Resonant atoms and molecules on the tetragonal lattice at filling 1

Each site of the infinite tetragonal lattice (square layers directly above one another) holds any number of atoms a and molecules b, with n = n_a + 2n_b. A site has 4 in-plane bonds and 2 interlayer bonds.
H = −Σ_in-plane K_ij − ½ Σ_interlayer K_ij + Σ u_i, with K_ij = a_i†a_j + ½b_i†b_j + h.c. and u = 15n(n − 1) + 15n_b − (15/2)(b†a² + h.c.).
Bound e, the lowest energy per site at mean density ⟨n⟩ = 1.

Bounds and percentage ranges are rounded outwards (lower ends down, upper ends up). Gaps and other percentages come from the printed numbers.

Anderson's bound writes H as a sum of overlapping cluster Hamiltonians h, each at least its lowest level. A chemical potential handles the density: replacing u by v = u − 2n shifts e by −2. Each h conserves N = Σ n, so small N can be diagonalized (levels at or near the minimum are rounded down, to certified floors). For the tail of large N, h is bounded by a sum of one-site floors, since ±K_ij ≤ n_i + n_j, and b†a² + h.c. ≤ 4n_b + ¼n_a(n_a − 1) gives u ≥ −(165/8)n + (105/8)n².
An in-plane bond has h = −K₁₂ + 0.2(v₁ + v₂). On |b, 0⟩, |a, a⟩, |a², 0⟩ (symmetrized) it is [7.7, 0, −(3/2)√2; 0, −0.8, −2; −(3/2)√2, −2, 5.2]. For N = 0…3 the lowest levels are 0, −1.4, −1.4496, 1.796. For whole n the floor is 2.625n² − 5.525n ≥ 3n − 6.55 on each end, so h ≥ 3N − 13.1, which is at least −1.1 from N = 4 on.
An interlayer bond has 1/2 times the h of an in-plane bond.
So e ≥ 2 + 2 × (−1.4496) − 0.7248 ≥ −1.624.

Trial states bound e from above. The best Gutzwiller product of one-site states that was found has probabilities P(0), P(1), … ≈ 0.024, 0.953, 0.023, <0.001, … with |⟨a⟩| = 0.36 and |⟨b⟩| = 0.01. From its unrounded amplitudes, on-site energy 0.6033 and hopping −0.6308 give e ≤ −0.027. Products of clusters of 2 sites, holding 1/4 of the in-plane bonds, give −0.085. Those of 4 sites, holding 1/2 of the in-plane bonds, give −0.150. A pair gas starts from n = 1 everywhere, each site in its lowest state, with energy 0. Exciting a bond to the normalized first-order correction to its two sites costs Δ = 495/19, with matrix element τ = 1.947 and 0.9733 on in-plane and interlayer bonds. Let ψ be the square root of a distribution that excites disjoint bonds with weight y² each, y = 0.072 and 0.036. As ψ ≥ 0 and no off-diagonal element of H is positive, other hops can be dropped, and a bond that is excited with probability w adds at most w(Δ − 2τ/y). The monomer–dimer recursion gives w ≥ 0.004979 and 0.001240. With 2 and 1 bonds per site that adds at most −0.313, so e ≤ −0.313.

In the table, a cluster's bonds first have equal weights within a class, each with its share of its ends. Then each u, n and bond gets its own weight. The chemical potential is optimized for every entry. Sectors up to the listed N are certified one by one, on symmetric states, which hold the lowest level by Perron–Frobenius. A star is all the bonds at one site. An asterisk means that the tail's floor is reached, so a higher N could do better. Gaps from the reweighted bounds to −0.313 are relative to T = 0.606, the size of the retained hopping energy in the pair gas.
clusters | sites | N ≤ | states in the largest sector | e ≥ (equal) | e ≥ (reweighted) | gap | seconds
bonds | 2, 2 | 18 | 195 | −1.624 | −1.624 | 216% | 0.5
pairs of adjacent bonds of one class | 3, 3 | 7 | 101 | −1.195 | −1.111 | 132% | 0.3
4-rings | 4, 4 | 8 | 282 | −0.972 | −0.966 | 108% | 0.4
stars | 7 | 17 | 191041 | −0.648* | −0.580* | 44% | 180

For the stars, leaving the weights of n or of u unoptimized gives −0.637 or −0.646. With all weights free, also making equivalent sites agree on every P(n) up to n = 4 gives −0.566. Thus −0.566 ≤ e ≤ −0.313, and the Gutzwiller bound is too high by 47% to 89% of T.

With the hopping scaled by s, using reweighted 4-rings:
s | e ≥ | Gutzwiller e ≤
1/4 | −0.058 | 0.000
1/2 | −0.233 | 0.000
3/4 | −0.533 | 0.000
5/4 | −1.530 | −0.354
3/2 | −2.214 | −0.913
2 | −3.862 | −2.409
As e is concave in s, the true hopping energy at s = 1 is at least (−3.862 + 0.313)/1 = −3.549 and at most (−0.313 + 0.058)/0.75 = −0.34.